Closed-walk bounds for the Γ-matrix Kitaev model on the quartz net

Spins 3/2, each with five anticommuting Hermitian matrices Γ that square to 1, sit on the infinite quartz net (a chiral four-coordinated net). Its 3D cell has three sites (A1 to A3), and A2(−1,−1,0) is A2 shifted by (−1,−1,0) cells. Each cell's six bonds are equivalent, with K = 1: A1–A2, A1–A2(−1,−1,0), A1–A3(0,0,1), A1–A3(0,−1,1), A2–A3, A2–A3(1,0,0).
A site uses a different Γ for each of its bonds in H = Σ K ΓᵢΓⱼ. Bound the ground-state energy per site, e, without assuming a flux sector.

Bounds are rounded outwards (lower ones down, upper ones up). Gaps come from the printed bounds.

Kitaev's mapping turns H into free Majorana fermions with conserved bond signs uᵢⱼ = −uⱼᵢ = ±1. For the best signs, e = −⟨|ε|⟩/2, averaged over the eigenvalues ε of Mᵢⱼ = iKuᵢⱼ. Row sums show |ε| ≤ 4. The moments μₙ = ⟨εⁿ⟩ count closed walks, and odd loops cancel against their reverses. Let w₁, w₂, w₃, w₄, w₅ be the mean product of iu around these loops, from −1 (π flux) to 1:
w₁: A1–A2–A3–A2(−1,0,0)–A1(0,1,0)–A3(0,0,1), three hexagons a cell
w₂: A1–A2–A3(1,0,0)–A1(1,1,−1)–A3(1,1,0)–A2(0,1,0)–A1(0,1,0)–A3(0,0,1), six octagons a cell
w₃: A1–A2–A1(1,1,0)–A2(1,1,0)–A3(1,1,0)–A2(0,1,0)–A1(0,1,0)–A3(0,0,1), six octagons a cell
w₄: A1–A2–A3–A1(0,1,−1)–A3(0,1,0)–A2(0,1,0)–A1(0,1,0)–A3(0,0,1), six octagons a cell
w₅: A1–A2–A3(1,0,0)–A2(1,0,0)–A1(1,0,0)–A2(0,−1,0)–A3(0,−1,0)–A2(−1,−1,0), three octagons a cell
With ΣK² = 4 at A1,
  μ₂ = 4
  μ₄ = 28
  μ₆ = 232 + 12w₁
  μ₈ = 2092 + 288w₁ + 32w₂ + 32w₃ + 32w₄ + 16w₅
  μ₁₀ = 19864 + 4860w₁ + 960w₂ + 960w₃ + 960w₄ + 480w₅ + 200v
where −1 ≤ v ≤ 1 averages the 30 further loops a cell that 10 steps can trace.

Cauchy–Schwarz gives e ≥ −√μ₂/2 ≥ −1.0000. An even polynomial that touches t = |ε| from above at 3/2 and 3 uses more:
  8019 + 6075t² − 432t⁴ + 16t⁶ − 13122t = (2t − 3)²(t − 3)²(99 + 36t + 4t²) ≥ 0.
Averaging gives 13122⟨|ε|⟩ ≤ 23935 + 192w₁, which is at most 24127, at w₁ = 1. So e ≥ −24127/26244 > −0.9194.

For a trial sector, take u = 1 along each bond as listed, but −1 on A1(0,1,0)–A2(0,1,0) and A2(0,1,0)–A3(0,1,0), repeated by (1,2,0), (1,0,0) and (0,0,1). Then w₁ = 1, w₂ = −1, w₃ = −1, w₄ = 1 and w₅ = −1, and this sector has μ₄ = 28 and μ₆ = 244. Hölder's inequality gives e ≤ −√(μ₂³/μ₄)/2 ≤ −0.7559, and polynomials under |ε| of degree 8, 12 and 32 give −0.8562, −0.8779 and −0.8935. An uncertified band sum is −0.8958.

Any even polynomial above |ε| on [0, 4] bounds e from below once every loop is given its worst flux. A linear program picks one of each degree, and Sturm's theorem checks it. An entry keeps the bound of an earlier polynomial, of the same or a lower degree, where that is higher. The last two columns describe the uncertified optimum, and like the gap they use the loop relations.
degree | loop types | e ≥ | with loop relations | relative gap to −0.8935 | touches at t | w₁, w₂, w₃, w₄
2 | 0 | −1.0000 | −1.0000 | 12% | 2.0 | –
4 | 0 | −0.9533 | −0.9533 | 6.7% | 1.7, 4.0 | –
6 | 1 | −0.9177 | −0.9177 | 2.7% | 1.3, 3.0 | 1
8 | 5 | −0.9164 | −0.9134 | 2.2% | 1.2, 2.9, 4.0 | 1, −1, −1, 1
10 | 10 | −0.9143 | −0.9062 | 1.4% | 1.0, 2.2, 3.2 | 1, −1, −1, 1
12 | 52 | −0.9143 | −0.9046 | 1.2% | 1.0, 2.1, 3.2, 4.0 | 1, −1, −1, 1
14 | 223 | −0.9143 | −0.9016 | 0.91% | 0.9, 1.8, 2.8, 3.3 | 0.87, −0.87, −0.87, 0.74
Two loops of type 1 merge into one of type 4, whose sign is their product. That relation requires 2w₁ − w₄ ≤ 1. Without the relations, the optimum at degree 8 has w₁ = 1 and w₄ = −1, which makes the left side 3.

The best lower bound is the table's entry for degree 14 with loop relations, from a separate polynomial that isn't printed. So −0.9016 ≤ e ≤ −0.8935. At degree 14 with the loop relations, w₁ ≤ −0.08 would force e ≥ −0.8933, so over 46% of those hexagons have zero flux; and w₂ ≥ 0.56 would force e ≥ −0.8933, so over 22% of those octagons have π flux; and w₃ ≥ 0.48 would force e ≥ −0.8932, so over 26% of those octagons have π flux. The 0.0081 between the bounds is too wide for this energy argument to fix the sign of w₁, w₂ or w₃. Only w₁, w₂ and w₃ were tested in this way.